Magnetization steps of spins 1/2 on a polyhedron of 9 triangles and 3 pentagons

All 11 sites have spin s = 1/2. H = Σ J Sᵢ·Sⱼ over 21 bonds:
J = 1 on the path 1–2–…–11, 1–6, 1–7, 2–11, 3–5, 4–8, 4–10, 5–8, 6–8, 7–9, 8–10, 9–11
Bound the lowest energy E(S) of each total spin. With M the total Sᶻ, which M are provably the ground state's in H − hM?

Bounds on E(S) are rounded outwards (lower ones down, upper ones up), and the largest ε is rounded up. Gaps, steps and percentages come from the printed numbers.

The polarized state has E(11/2) = 21×0.25 = 5.25. A magnon Σ uᵢS⁻ᵢ lowers this by ε if εuᵢ = Σⱼ J sⱼ(uᵢ − uⱼ). Here Σⱼ J sⱼ is 1.5 on {1,2,3,11}, 2 on {4,5,6,7,9,10} and 3 on {8}, which leads to ε(ε − 2)²(ε − 3)(ε² − (7/2)ε + 9/4)²(ε³ − 7ε² + (29/2)ε − 33/4) = 0. The largest ε is the top root of ε³ − 7ε² + (29/2)ε − 33/4, just under 3.6366. Magnons are bosons whose hard cores and SᶻSᶻ repulsion (J > 0) only raise the energy, so E(11/2 − k) ≥ 5.25 − 3.6366k, and ε is the saturation field.

For S = 5/2, split H − 2.25M into solvable pieces, whose minima add up to a lower bound. S(A) sums the spins on the sites A, and a ⊗ b → c gives the sizes of two spins and of their sum. M′ is a piece's own M:
  0.75 S₁·S₂ − 0.75M′ is least at 1/2 ⊗ 1/2 → 0: 0.75×(−0.75) − 0.75×0 = −0.5625; likewise S₂·S₃ and S₂·S₁₁
  0.25 S₂·S(1,3,11) is least at 1/2 ⊗ 3/2 → 1: 0.25×(−1.25) = −0.3125
  0.5 S(1,6,7)² − 1.5M′ is least at spin 1/2: 0.5×0.75 − 1.5×(1/2) = −0.375; likewise S(3,4,5)² and S(9,10,11)²
  0.5 S(4,8,10)² − 0.75M′ is least at spin 1/2: 0.5×0.75 − 0.75×(1/2) = 0; likewise S(5,6,8)² and S(7,8,9)²
Bonds in several pieces get their full J: 0.75 + 0.25 = 1 on 1–2 (and bonds equivalent by symmetry). The pieces' fields total 1.5 + 0.75 = 2.25 on 1, 3…7, 9, 10, 11; 3×0.75 = 2.25 on 2, 8. Subtract the squares' s(s+1) terms, 6.75. The sum is −3×0.5625 − 0.3125 − 3×0.375 − 6.75 = −9.875, so at M = S, E(S) ≥ −9.875 + 2.25S.

A moment bound minimizes ⟨H⟩ requiring only ⟨O†O⟩ ≥ 0 for spin polynomials O of a given degree (at degree 3, scalars and vectors on connected sites), and that S² acts as S(S+1) in the moments used. From degree 2 it also uses two facts about a sector's lowest state: ⟨[H, Sᵢ·Sⱼ×Sₖ]⟩ = 0, and ⟨[O, [H, O]]⟩ ≥ 0 for O = Σ c Sᵢ·Sⱼ. At S = 5/2 the sizes are 13 (<0.1 s), 193 (0.2 s) and 884 (0.9 s) moments. Certified bounds on E(S), with the pieces retuned for each S:
S | multiplets | magnons ≥ | pieces ≥ | degree 1 ≥ | degree 2 ≥ | degree 3 ≥ | trial ≤
9/2 | 10 | 1.613 | 1.159 | −2.813 | 1.613 | 1.613 | 1.614
7/2 | 44 | −2.024 | −1.650 | −5.063 | −0.954 | −0.888 | −0.883
5/2 | 110 | −5.660 | −4.250 | −6.813 | −3.060 | −2.912 | −2.835
3/2 | 165 | −9.297 | −5.750 | −8.063 | −4.539 | −4.427 | −4.351
1/2 | 132 | −12.933 | −5.750 | −8.813 | −5.275 | −5.161 | −5.131

Relative to the spectrum's width, about 5.25 + 5.131 = 10.381, the worst gaps to the trial energies are 75% for magnons (at S = 1/2), 14% for pieces (at S = 5/2), 43% for degree 1 (at S = 9/2), 2.2% for degree 2 (at S = 5/2) and 0.74% for degree 3 (at S = 5/2).

M = S is lowest wherever its trial energy − hS is below the lower bound − hS′ of every other spin S′. That proves these steps below saturation:
  M = 1/2 between h = 0 and −4.427 + 5.131 = 0.704
  M = 3/2 between h = −4.351 + 5.161 = 0.81 and −2.912 + 4.351 = 1.439
  M = 5/2 between h = −2.835 + 4.427 = 1.592 and −0.888 + 2.835 = 1.947
  M = 7/2 between h = −0.883 + 2.912 = 2.029 and 1.613 + 0.883 = 2.496
  M = 9/2 between h = 1.614 + 0.888 = 2.502 and 5.25 − 1.614 = 3.636
The widest of these, at 9/11 of the full M, spans 31% of the saturation field.